Order of two Bloch levels at Γ in an orthorhombic lattice with space group Pba2

A particle in the infinite continuum has H = −∇² + V, with

V = 0.4 C₁ − 0.8 C₂ + C₃ + 0.6 C₄
C₁ = cos z
C₂ = sin z
C₃ = cos x cos y cos z
C₄ = sin x sin 2y

The coordinates are the phases bᵢ·r of the cell's reciprocal basis, so ∇² = ∂x² + 0.75∂y² + 1.25∂z², with energies in units of ħ²b₁²/2m. Reciprocal vectors G = (h, j, l) have integer entries, and |G|² = h² + 0.75j² + 1.25l².

At Bloch vector k = (0, 0, 0), sector A is even under (x, y, z) → (−x, −y, z), and odd under (−x + π, y + π, z). Sector B is even under (x + π, −y + π, z), and odd under (−x + π, y + π, z). Bound their lowest levels, E_A and E_B, and Δ = E_B − E_A.

Bounds are rounded outwards (lower ones down, upper ones up). Percentages, and bounds on Δ for this V, come from the printed numbers.

Term by term V ≥ −(0.4×1 + 0.8×1 + 1×1 + 0.6×1) = −2.8, and subdividing the cell proves V ≥ v = −1.67.

Sector A has symmetrized waves of kinetic energy 0.75, 1, 1.75, …, of which 13 are needed.

function | kinetic energy t | mean square
f₁ = cos y | 0.75 | 1/2
f₂ = sin x sin y | 1.75 | 1/4
f₃ = cos y cos z | 2 | 1/4
f₄ = cos y sin z | 2 | 1/4
f₅ = cos x cos z | 2.25 | 1/4
f₆ = sin x sin y sin z | 3 | 1/8
f₇ = cos x cos 2y cos z | 5.25 | 1/8
f₈ = cos y cos 2z | 5.75 | 1/4
f₉ = cos y sin 2z | 5.75 | 1/4
f₁₀ = cos x sin 2z | 6 | 1/4
f₁₁ = sin x sin 3y | 7.75 | 1/4
f₁₂ = sin x sin 3y sin z | 9 | 1/8
f₁₃ = cos x cos 2y sin 2z | 9 | 1/8

C₁f₁ = f₃
C₂f₁ = f₄
C₃f₁ = (1/2) f₅ + (1/2) f₇
C₄f₁ = (1/2) f₂ + (1/2) f₁₁
Vf₁ = 0.3 f₂ + 0.4 f₃ − 0.8 f₄ + 0.5 f₅ + 0.5 f₇ + 0.3 f₁₁
C₁f₄ = (1/2) f₉
C₂f₄ = (1/2) f₁ − (1/2) f₈
C₃f₄ = (1/4) f₁₀ + (1/4) f₁₃
C₄f₄ = (1/2) f₆ + (1/2) f₁₂
Vf₄ = −0.4 f₁ + 0.3 f₆ + 0.4 f₈ + 0.2 f₉ + 0.25 f₁₀ + 0.3 f₁₂ + 0.25 f₁₃

So f₁ has energy θ = 0.75, and squared couplings (after normalization) w₂ = 0.3²/2 = 0.045, w₃ = 0.4²/2 = 0.08, w₄ = 0.8²/2 = 0.32, w₅ = 0.5²/2 = 0.125, w₇ = 0.5²/4 = 0.0625 and w₁₁ = 0.3²/2 = 0.045. Orthogonal to f₁ and f₄, H ≥ t + v ≥ 1 − 1.67 = −0.67. So E = −0.68 is a lower bound if the Schur complement of H − E on f₁ and f₄ is nonnegative. Each other function lowers that by at most the product of its couplings over t + v − E, which leaves 1/2 × [[a, b], [b, c]], with
a = 1.43 − 0.045/0.76 − 0.08/1.01 − 0.125/1.26 − 0.0625/4.26 − 0.045/6.76 ≥ 1.171
c = 1.34 − 0.0225/2.01 − 0.1/4.76 − 0.03125/5.01 − 0.038125/8.01 ≥ 1.296
b = −0.4
As a > 0 and ac ≥ b², E_A ≥ −0.68. From above, f₁ + u f₄ has energy (0.75 − 0.8 u + u²)/(1 + 0.5 u²), and u = 0.54 gives E_A ≤ 0.54.

Sector B starts at t = 0.75, 1.75, 2, …, of which eleven are needed.

function | t | mean square
g₁ = sin y | 0.75 | 1/2
g₂ = sin x cos y | 1.75 | 1/4
g₃ = sin y sin z | 2 | 1/4
g₄ = sin y cos z | 2 | 1/4
g₅ = sin x cos y sin z | 3 | 1/8
g₆ = cos x sin 2y cos z | 5.25 | 1/8
g₇ = sin y sin 2z | 5.75 | 1/4
g₈ = sin y cos 2z | 5.75 | 1/4
g₉ = sin x cos 3y | 7.75 | 1/4
g₁₀ = sin x cos 3y sin z | 9 | 1/8
g₁₁ = cos x sin 2y sin 2z | 9 | 1/8

C₁g₁ = g₄
C₂g₁ = g₃
C₃g₁ = (1/2) g₆
C₄g₁ = (1/2) g₂ − (1/2) g₉
Vg₁ = 0.3 g₂ − 0.8 g₃ + 0.4 g₄ + 0.5 g₆ − 0.3 g₉
C₁g₃ = (1/2) g₇
C₂g₃ = (1/2) g₁ − (1/2) g₈
C₃g₃ = (1/4) g₁₁
C₄g₃ = (1/2) g₅ − (1/2) g₁₀
Vg₃ = −0.4 g₁ + 0.3 g₅ + 0.2 g₇ + 0.4 g₈ − 0.3 g₁₀ + 0.25 g₁₁

Here θ = 0.75, and w₂ = 0.3²/2 = 0.045, w₃ = 0.8²/2 = 0.32, w₄ = 0.4²/2 = 0.08, w₆ = 0.5²/4 = 0.0625 and w₉ = 0.3²/2 = 0.045. Keeping g₁ and g₃, with E = −0.038 below 1.75 − 1.67:
a = 0.788 − 0.045/0.118 − 0.08/0.368 − 0.0625/3.618 − 0.045/6.118 ≥ 0.1646
c = 1.019 − 0.0225/1.368 − 0.1/4.118 − 0.038125/7.368 ≥ 0.973
b = −0.4
As a > 0 and ac ≥ b², E_B ≥ −0.038. From above, g₁ + u g₃ has energy (0.75 − 0.8 u + u²)/(1 + 0.5 u²), and u = 0.54 gives E_B ≤ 0.533.

So far −0.578 ≤ Δ ≤ 1.213, which leaves the order open. Now let P project on a sector's n functions of least kinetic energy, listed above or not. Ritz's upper bound ignores the rest. Schur's lower bound keeps the couplings to them, but lowers V to −1.67 among them. Aronszajn's lowers W = V + 1.67 ≥ 0 to WP(PWP)⁻¹PW, and also bounds the second level, which Temple's inequality needs.

sector | n | Ritz (upper) | Schur | Aronszajn | Temple | (upper − best lower)/splitting | time
A | 1 | 0.75 | −0.68 | −0.68 | no bound | 1572% | 4 ms
A | 3 | 0.71 | −0.27 | −0.04 | no bound | 825% | 4 ms
A | 7 | 0.368 | 0.293 | 0.307 | −0.300 | 67% | 4 ms
A | 19 | 0.3346 | 0.3245 | 0.3248 | 0.1530 | 11% | 6 ms
A | 43 | 0.32637 | 0.32617 | 0.32618 | 0.32042 | 0.21% | 10 ms
A | 95 | 0.3262033 | 0.3262008 | 0.3262009 | 0.3260675 | 0.0026% | 24 ms
A | 218 | 0.32620104 | 0.32620103 | 0.32620103 | 0.32620091 | 1.1×10⁻⁵% | 0.1 s
B | 1 | 0.75 | −0.20 | −0.04 | no bound | 869% | 5 ms
B | 4 | 0.457 | 0.375 | 0.393 | 0.193 | 70% | 4 ms
B | 9 | 0.442 | 0.407 | 0.409 | 0.308 | 36% | 5 ms
B | 20 | 0.4246 | 0.4155 | 0.4157 | 0.3732 | 9.8% | 7 ms
B | 47 | 0.417193 | 0.417147 | 0.417148 | 0.416641 | 0.049% | 14 ms
B | 108 | 0.4171536 | 0.4171523 | 0.4171523 | 0.4171312 | 0.0014% | 37 ms

Hence 0.09095126 ≤ Δ ≤ 0.09095257, and A is lower. Among all the levels at this k (uncertified), E_A is band 2 and E_B is band 3.

First-order perturbation theory gives Δ = 0, missing the splitting. Second order gives 0.75 − 0.045/1 − 0.4/1.25 − 0.125/1.5 − 0.0625/4.5 − 0.045/7 ≈ 0.2813 for A, which is provably too low, by about 49% of |Δ|. For B it gives 0.75 − 0.045/1 − 0.4/1.25 − 0.0625/4.5 − 0.045/7 ≈ 0.3647, which is provably too low, by about 58% of |Δ|.

By Hellmann–Feynman, ⟨C⟩ is a level's slope in that term's amplitude. Every term has mean 0 in f₁ and g₁. The means in the converged states are uncertified, and the last column is proved.

term | mean in state A | in state B | Δ without the term
C₁ | −0.36 | −0.24 | [0.0591, 0.0592]
C₂ | 0.42 | 0.46 | [0.116, 0.117]
C₃ | −0.20 | −0.03 | [−0.000001, 0.000001]
C₄ | −0.13 | −0.16 | [0.101, 0.102]